Order of two Bloch levels at T in an orthorhombic lattice with space group Pnma

A particle in the infinite continuum has H = −∇² + V, with

V = 2 C₁ − 2 C₂ − 1.5 C₃
C₁ = cos x cos z
C₂ = sin 2x sin y
C₃ = sin 2x sin z

The coordinates are the phases bᵢ·r of the cell's reciprocal basis, so ∇² = ∂x² + 1.5∂y² + 2∂z², with energies in units of ħ²b₁²/2m. Reciprocal vectors G = (h, j, l) have integer entries, and |G|² = h² + 1.5j² + 2l².

At Bloch vector k = (0, 1/2, 1/2), sector A is odd under (x, y, z) → (−x + π, y + π, z + π) and (−x, −y, −z). Sector B is even under (−x, −y, −z), and odd under (−x + π, y + π, z + π). Bound their lowest levels, E_A and E_B, and Δ = E_B − E_A.

Bounds are rounded outwards (lower ones down, upper ones up). Percentages and bounds on Δ come from the printed numbers.

Term by term V ≥ −(2×1 + 2×1 + 1.5×1) = −5.5, and subdividing the cell proves V ≥ v = −4.1.

Sector A has symmetrized waves of kinetic energy 0.875, 1.875, 1.875, …, of which 15 are needed.

function | kinetic energy t | mean square
f₁ = sin(y/2 + z/2) | 0.875 | 1/2
f₂ = sin x cos(y/2 + z/2) | 1.875 | 1/4
f₃ = cos x sin(y/2 − z/2) | 1.875 | 1/4
f₄ = cos 2x sin(y/2 + z/2) | 4.875 | 1/4
f₅ = sin 2x cos(y/2 − z/2) | 4.875 | 1/4
f₆ = sin x cos(3y/2 − z/2) | 4.875 | 1/4
f₇ = sin(y/2 − 3z/2) | 4.875 | 1/2
f₈ = cos x sin(y/2 + 3z/2) | 5.875 | 1/4
f₉ = sin x cos(y/2 − 3z/2) | 5.875 | 1/4
f₁₀ = sin 2x cos(3y/2 + z/2) | 7.875 | 1/4
f₁₁ = sin 2x cos(y/2 + 3z/2) | 8.875 | 1/4
f₁₂ = cos 2x sin(y/2 − 3z/2) | 8.875 | 1/4
f₁₃ = sin 3x cos(y/2 + z/2) | 9.875 | 1/4
f₁₄ = sin 3x cos(3y/2 − z/2) | 12.875 | 1/4
f₁₅ = sin 3x cos(y/2 − 3z/2) | 13.875 | 1/4

C₁f₁ = (1/2) f₃ + (1/2) f₈
C₂f₁ = (1/2) f₅ − (1/2) f₁₀
C₃f₁ = (1/2) f₅ − (1/2) f₁₁
Vf₁ = f₃ − 1.75 f₅ + f₈ + f₁₀ + 0.75 f₁₁
C₁f₃ = (1/4) f₁ + (1/4) f₄ + (1/4) f₇ + (1/4) f₁₂
C₂f₃ = (1/4) f₂ − (1/4) f₆ + (1/4) f₁₃ − (1/4) f₁₄
C₃f₃ = −(1/4) f₂ + (1/4) f₉ − (1/4) f₁₃ + (1/4) f₁₅
Vf₃ = 0.5 f₁ − 0.125 f₂ + 0.5 f₄ + 0.5 f₆ + 0.5 f₇ − 0.375 f₉ + 0.5 f₁₂ − 0.125 f₁₃ + 0.5 f₁₄ − 0.375 f₁₅

So f₁ has energy θ = 0.875, and squared couplings (after normalization) w₃ = 1²/2 = 0.5, w₅ = 1.75²/2 = 1.53125, w₈ = 1²/2 = 0.5, w₁₀ = 1²/2 = 0.5 and w₁₁ = 0.75²/2 = 0.28125. Orthogonal to f₁ and f₃, H ≥ t + v ≥ 1.875 − 4.1 = −2.225. So E = −2.23 is a lower bound if the Schur complement of H − E on f₁ and f₃ is nonnegative. Each other function lowers that by at most the product of its couplings over t + v − E, which leaves 1/2 × [[a, b], [b, c]], with
a = 3.105 − 1.53125/3.005 − 0.5/4.005 − 0.5/6.005 − 0.28125/7.005 ≥ 2.347
c = 2.0525 − 0.0078125/0.005 − 0.5/3.005 − 0.0703125/4.005 − 0.125/7.005 − 0.0078125/8.005 − 0.125/11.005 − 0.0703125/12.005 ≥ 0.27
b = 0.5
As a > 0 and ac ≥ b², E_A ≥ −2.23. From above, f₁ + u f₃ has energy (0.875 + u + 0.9375 u²)/(1 + 0.5 u²), and u = −0.73 gives E_A ≤ 0.51.

Sector B starts at t = 0.875, 1.875, 1.875, …, of which 15 are needed.

function | t | mean square
g₁ = cos(y/2 + z/2) | 0.875 | 1/2
g₂ = sin x sin(y/2 + z/2) | 1.875 | 1/4
g₃ = cos x cos(y/2 − z/2) | 1.875 | 1/4
g₄ = cos 2x cos(y/2 + z/2) | 4.875 | 1/4
g₅ = sin 2x sin(y/2 − z/2) | 4.875 | 1/4
g₆ = sin x sin(3y/2 − z/2) | 4.875 | 1/4
g₇ = cos(y/2 − 3z/2) | 4.875 | 1/2
g₈ = cos x cos(y/2 + 3z/2) | 5.875 | 1/4
g₉ = sin x sin(y/2 − 3z/2) | 5.875 | 1/4
g₁₀ = sin 2x sin(3y/2 + z/2) | 7.875 | 1/4
g₁₁ = sin 2x sin(y/2 + 3z/2) | 8.875 | 1/4
g₁₂ = cos 2x cos(y/2 − 3z/2) | 8.875 | 1/4
g₁₃ = sin 3x sin(y/2 + z/2) | 9.875 | 1/4
g₁₄ = sin 3x sin(3y/2 − z/2) | 12.875 | 1/4
g₁₅ = sin 3x sin(y/2 − 3z/2) | 13.875 | 1/4

C₁g₁ = (1/2) g₃ + (1/2) g₈
C₂g₁ = (1/2) g₅ + (1/2) g₁₀
C₃g₁ = −(1/2) g₅ + (1/2) g₁₁
Vg₁ = g₃ − 0.25 g₅ + g₈ − g₁₀ − 0.75 g₁₁
C₁g₃ = (1/4) g₁ + (1/4) g₄ + (1/4) g₇ + (1/4) g₁₂
C₂g₃ = (1/4) g₂ + (1/4) g₆ + (1/4) g₁₃ + (1/4) g₁₄
C₃g₃ = (1/4) g₂ − (1/4) g₉ + (1/4) g₁₃ − (1/4) g₁₅
Vg₃ = 0.5 g₁ − 0.875 g₂ + 0.5 g₄ − 0.5 g₆ + 0.5 g₇ + 0.375 g₉ + 0.5 g₁₂ − 0.875 g₁₃ − 0.5 g₁₄ + 0.375 g₁₅

Here θ = 0.875, and w₃ = 1²/2 = 0.5, w₅ = 0.25²/2 = 0.03125, w₈ = 1²/2 = 0.5, w₁₀ = 1²/2 = 0.5 and w₁₁ = 0.75²/2 = 0.28125. Keeping g₁ and g₃, with E = −2.44 below 1.875 − 4.1:
a = 3.315 − 0.03125/3.215 − 0.5/4.215 − 0.5/6.215 − 0.28125/7.215 ≥ 3.067
c = 2.1575 − 0.3828125/0.215 − 0.5/3.215 − 0.0703125/4.215 − 0.125/7.215 − 0.3828125/8.215 − 0.125/11.215 − 0.0703125/12.215 ≥ 0.123
b = 0.5
As a > 0 and ac ≥ b², E_B ≥ −2.44. From above, g₁ + u g₃ has energy (0.875 + u + 0.9375 u²)/(1 + 0.5 u²), and u = −0.73 gives E_B ≤ 0.51.

So far −2.95 ≤ Δ ≤ 2.74, which leaves the order open. Now let P project on a sector's n functions of least kinetic energy, listed above or not. Ritz's upper bound ignores the rest. Schur's lower bound keeps the couplings to them, but lowers V to −4.1 among them. Aronszajn's lowers W = V + 4.1 ≥ 0 to WP(PWP)⁻¹PW, and also bounds the second level, which Temple's inequality needs.

sector | n | Ritz (upper) | Schur | Aronszajn | Temple | (upper − best lower)/splitting | time
A | 1 | 0.88 | −2.42 | −2.27 | no bound | 3609% | 4 ms
A | 3 | 0.51 | −0.82 | −0.55 | no bound | 1214% | 4 ms
A | 9 | 0.20 | −0.26 | −0.19 | −0.94 | 447% | 5 ms
A | 21 | 0.008 | −0.024 | −0.022 | −0.201 | 34% | 6 ms
A | 48 | −0.0129 | −0.0163 | −0.0162 | −0.0476 | 3.8% | 11 ms
A | 115 | −0.015597 | −0.015655 | −0.015653 | −0.016712 | 0.064% | 36 ms
A | 255 | −0.01564781 | −0.01564789 | −0.01564789 | −0.01565021 | 9.2×10⁻⁵% | 0.2 s
B | 1 | 0.88 | −2.40 | −2.27 | no bound | 3609% | 4 ms
B | 3 | 0.38 | −0.39 | −0.25 | no bound | 722% | 4 ms
B | 9 | 0.27 | −0.12 | −0.07 | −3.18 | 390% | 5 ms
B | 21 | 0.094 | 0.062 | 0.064 | −0.214 | 34% | 6 ms
B | 48 | 0.0737 | 0.0712 | 0.0713 | 0.0279 | 2.7% | 12 ms
B | 115 | 0.071663 | 0.071628 | 0.071629 | 0.070537 | 0.039% | 35 ms
B | 255 | 0.07163239 | 0.07163230 | 0.07163230 | 0.07162828 | 0.00010% | 0.2 s

Hence 0.08728011 ≤ Δ ≤ 0.08728028, and A is lower. Among all the levels at this k (uncertified), E_A is shared by bands 1 and 2 and E_B is shared by bands 3 and 4.

First-order perturbation theory gives Δ = 0, missing the splitting. Second order gives 0.875 − 0.5/1 − 1.53125/4 − 0.5/5 − 0.5/7 − 0.28125/8 ≈ −0.2144 for A, which is provably too low, by about 228% of |Δ|. For B it gives 0.875 − 0.5/1 − 0.03125/4 − 0.5/5 − 0.5/7 − 0.28125/8 ≈ 0.1606, which is provably too high, by about 102% of |Δ|.

Against E_B ≈ 0.072, at n = 9 the Ritz value, 0.264, is 0.192 too high and the Schur bound, −0.118, is 0.190 too low. The omitted part of the state has mean kinetic energy 8.6 and mean potential −0.5 (uncertified), where the bound assumes −4.1. Giving every omitted function the least of their kinetic energies, 5.875, makes the Schur bound −0.485, which multiplies its error by 2.9. Using the floor −5.5 instead makes the Schur bound −0.432, which multiplies its error by 2.7.